Casimir inequalities for a spin-½ Heisenberg strip with three sites, two squares and one hexagon per cell

Each cell n ∈ ℤ has spins aₙ, bₙ and cₙ of length ½ (ħ = 1), and

H = Σₙ [2 (aₙ·bₙ + aₙ·cₙ + aₙ·aₙ₊₁ + cₙ·aₙ₊₂) + bₙ·cₙ₊₁].

Bound the ground-state energy per cell, e, in exact rationals by adding angular momenta.

Bounds and percentage ranges are rounded outwards (lower ends down, upper ends up), but a fraction's decimal after ≈ is rounded to the nearest. The gap and percentages come from the printed bounds.

Averaged over n, let x = ⟨aₙ·bₙ⟩, y = ⟨aₙ·cₙ⟩, z = ⟨aₙ·aₙ₊₁⟩, u = ⟨bₙ·cₙ₊₁⟩ and v = ⟨cₙ·aₙ₊₂⟩, so that e = 2x + 2y + 2z + u + 2v. A block here is two groups of spins, with one coupling inside each and one between them. The pairs in a group of total length A add up to [A(A + 1) − Σs(s + 1)]/2, and groups of lengths A ≥ B have a scalar product in [−B(A + 1), AB]. A block's lowest level is a linear inequality on the means, and a linear program combines these.

Single bonds give x ≥ −3/4, y ≥ −3/4, z ≥ −3/4, u ≥ −3/4 and v ≥ −3/4, so e ≥ −3/2 − 3/2 − 3/2 − 3/4 − 3/2 = −27/4 = −6.75.

Blocks of three spins:
- a₃·(c₁ + b₃) ≥ −½×(1 + 1), so x + v ≥ −1 (the last optimum had −3/2).
- a₁·(c₁ + a₂) ≥ −½×(1 + 1), so y + z ≥ −1 (was −3/2).
- c₂·(b₁ + a₂) ≥ −½×(1 + 1), so y + u ≥ −1 (was −3/2).
- a₂·(a₁ + a₃) ≥ −½×(1 + 1), so z ≥ −1/2 (was −3/4).
Then e = 2(x + v) + (y + z) + (y + u) + z ≥ −2 − 1 − 1 − 1/2 = −9/2 = −4.5. An optimal point is x = −1/2, y = −1/2, z = −1/2, u = −1/2, v = −1/2.

Blocks of four spins:
- a₃·(c₁ + b₃ + c₃) ≥ −½×(3/2 + 1), so x + y + v ≥ −5/4 (was −3/2).
- a₂·(a₁ + b₂ + a₃) ≥ −½×(3/2 + 1), so x + 2z ≥ −5/4 (was −3/2).
- c₂·(b₁ + a₂ + a₄) ≥ −½×(3/2 + 1), so y + u + v ≥ −5/4 (was −3/2).
Then e = (x + y + v) + (x + 2z) + (y + u + v) ≥ −5/4 − 5/4 − 5/4 = −15/4 = −3.75. An optimal point is x = −5/12, y = −5/12, z = −5/12, u = −5/12, v = −5/12.

Blocks of up to five spins:
- a₂·(a₁ + b₂ + c₂ + a₃) ≥ −½×(2 + 1), so x + y + 2z ≥ −3/2 (was −5/3).
- a₃·(c₁ + a₂ + b₃ + c₃) ≥ −½×(2 + 1), so x + y + z + v ≥ −3/2 (was −5/3).
- a₃·(c₁ + a₂ + b₃ + a₄) ≥ −½×(2 + 1), so x + 2z + v ≥ −3/2 (was −5/3).
- b₁·(a₁ + c₂) ≥ −½×(1 + 1), so x + u ≥ −1.
Then e = (1/5)(x + y + 2z) + (6/5)(x + y + z + v) + (1/5)(x + 2z + v) + (2/5)(x + u) + (3/5)(y + u + v) ≥ −3/10 − 9/5 − 3/10 − 2/5 − 3/4 = −71/20 = −3.55. An optimal point is x = −9/20, y = −7/20, z = −7/20, u = −11/20, v = −7/20.

Blocks of six spins:
- a₃·(c₁ + a₂ + b₃ + c₃ + a₄) ≥ −½×(5/2 + 1), so x + y + 2z + v ≥ −7/4 (was −37/20).
Then e = (x + y + z + v) + (1/2)(x + y + 2z + v) + (1/2)(x + u) + (1/2)(y + u + v) ≥ −3/2 − 7/8 − 1/2 − 5/8 = −7/2 = −3.5. An optimal point is x = −1/2, y = −1/2, z = −1/4, u = −1/2, v = −1/4.

All two-group blocks of up to six among nine consecutive spins (ordered a₁, b₁, c₁, a₂, …), with 24 unknowns, stay at −7/2.

From above, take products of blocks in which two groups at full length are coupled to their least total spin. The projection theorem gives the moments, and a bond between blocks has their product. Periods of 1, 2 and 3 cells were searched.
- Single spins, repeated every two cells: point a₁, b₂, c₂ up and b₁, c₁, a₂ down. Then x = −1/4, y = −1/4, z = −1/4, u = −1/4 and v = −1/4, so e ≤ −9/4 = −2.25.
- Pairs: nothing lower was found.
- Up to five spins, repeated every two cells: couple a₁ + b₂ + c₂ (spin 3/2) with b₁ + a₂ (spin 1) to total spin ½, pointing up, so that, for example, ⟨a₁·b₁⟩ = −5/12, ⟨aᶻ₁⟩ = 5/18 and ⟨bᶻ₁⟩ = −1/6; point c₁ down. Then x = −5/12, y = (−5/36 − 5/12)/2 = −5/18, z = (−5/12 − 5/108)/2 = −25/108, u = (−5/12 − 5/36)/2 = −5/18 and v = (−5/36 − 5/108)/2 = −5/54, so e ≤ −125/54 ≈ −2.3148.

Numerically, locally translation-invariant density matrices on 11 spins certify e ≥ −3.207 (0.9 s for the best cluster tried), and a matrix-product state of bond dimension 32 certifies e ≤ −3.059 (1 s). The gap between the rational bounds −7/2 and −125/54 is 1.19, about 39% of |e| ≈ 3.059. By the numerical bounds, the rational lower bound's own error is 24 to 38% of that gap.

The matrix-product state has x = −0.3945, y = −0.3487, z = −0.2697, u = −0.3900 and v = −0.3220 (uncertified). Its excess over −7/2, which includes its own error, is the sum of each inequality's slack times its multiplier:

inequality | slack | multiplier | product
x + y + z + v ≥ −3/2 | 0.1651 | 1 | 0.1651
x + y + 2z + v ≥ −7/4 | 0.1454 | 1/2 | 0.0727
x + u ≥ −1 | 0.2155 | 1/2 | 0.1078
y + u + v ≥ −5/4 | 0.1893 | 1/2 | 0.0947

These products, from the rounded means, add up to 0.4403.

With coupling J on the x, y, z and v bonds, e = Jx + Jy + Jz + u + Jv. The inequalities above give:

J | optimal x, y, z, u, v | e ≥
0 to 1 | −1/4, −1/4, −1/2, −3/4, −1/4 | −3/4 − (5/4)J
1 to 4 | −1/2, −1/2, −1/4, −1/2, −1/4 | −1/2 − (3/2)J